A particle in a polyiamond of nine triangles

▼A ▲B ▼C ▲D ··
▲E ▼F ▲G ▼H ▲I

These equilateral triangles of side 1 are joined along their common edges. Bound the lowest eigenvalue λ₁ of the continuum −∇² with hard walls. How fast do the bounds converge?

Bounds are rounded outwards (lower ones down, upper ones up), and the tabulated levels μ are rounded down. Gaps and errors come from the printed numbers.

The area is 9√3/4, so Faber–Krahn gives λ₁ ≥ 4.662. Along the three lattice directions, chord lengths ℓ are at most (3, 2, 2) in F, G and H; (2, 2, 2) in B, C and D; (3, 2, 1) in E and I. Each chord costs at least π²/ℓ², |∇ψ|² is 2/3 of the three squared derivatives' sum, and no triangle, listed or not, has a smaller Σ1/ℓ² than the first, so λ₁ ≥ (2π²/3)(1/9 + 1/4 + 1/4) ≥ 4.020.

Crouzeix–Raviart functions are linear on each triangle and match only at edge midpoints. Their lowest level μ obeys μu = 16u − 4s, where s sums u over the other edges of an edge's two triangles. By Collatz–Wielandt, the largest s/u for any positive u on the 9 inner edges bounds μ from below:

edge | u | s | s/u ≤
AB | 37 | 44 + 60 = 104 | 2.811
BC | 44 | 37 + 60 + 27 = 124 | 2.819
BF | 60 | 37 + 44 + 39 + 49 = 169 | 2.817
CD | 27 | 44 + 32 = 76 | 2.815
DH | 32 | 27 + 38 + 25 = 90 | 2.813
EF | 39 | 60 + 49 = 109 | 2.795
FG | 49 | 60 + 39 + 38 = 137 | 2.796
GH | 38 | 32 + 49 + 25 = 106 | 2.790
HI | 25 | 32 + 38 = 70 | 2.800

So μ ≥ 16 − 4×31/11 = 52/11, from BC. Liu's bound 1/λ₁ ≤ 1/μ + (0.1893h)² allows for what such functions miss on triangles of side h. With h = 1 it gives λ₁ ≥ 4.042. From above, take a continuous piecewise linear ψ with these values on the lattice with h = 1/2, where dots lie on the wall:

 ·   ·   ·   ·   ·
   ·   7  13  11   ·
     ·  15  19  12   ·
   ·   7  13  13   6   ·
 ·   ·   ·   ·   ·   ·   ·

With Σψ² = 1492 and Σψψ′ = 2995 over neighbouring pairs, λ₁ ≤ 32(4476 − 2995)/(4476 + 2995) ≤ 6.344. On finer meshes, the same two methods give:

h | edges | μ | lower | upper | gap/upper | time
1/2 | 45 | 5.4556 | 5.201 | 6.339 | 18% | 6 ms
1/4 | 198 | 5.63919 | 5.5688 | 5.8771 | 5.2% | 10 ms
1/8 | 828 | 5.69215 | 5.67406 | 5.75858 | 1.5% | 20 ms
1/16 | 3384 | 5.70778 | 5.70322 | 5.72690 | 0.41% | 0.1 s (also bounding λ₂ to λ₅)

Given λ₂ ≥ 12.3 from the last mesh, Lehmann–Goerisch with 549 quartic functions narrows this to 5.714664 ≤ λ₁ ≤ 5.714700.

Against λ₁ ≈ 5.71468, halving h divides the lower bound's error by 3.52, 3.59 and 3.54 in turn, and the upper bound's by 3.84, 3.70 and 3.59. The widest corner is 240°, where ψ grows as r^(3/4), so the factor should tend to 2^(3/2) = 2.83 rather than 4.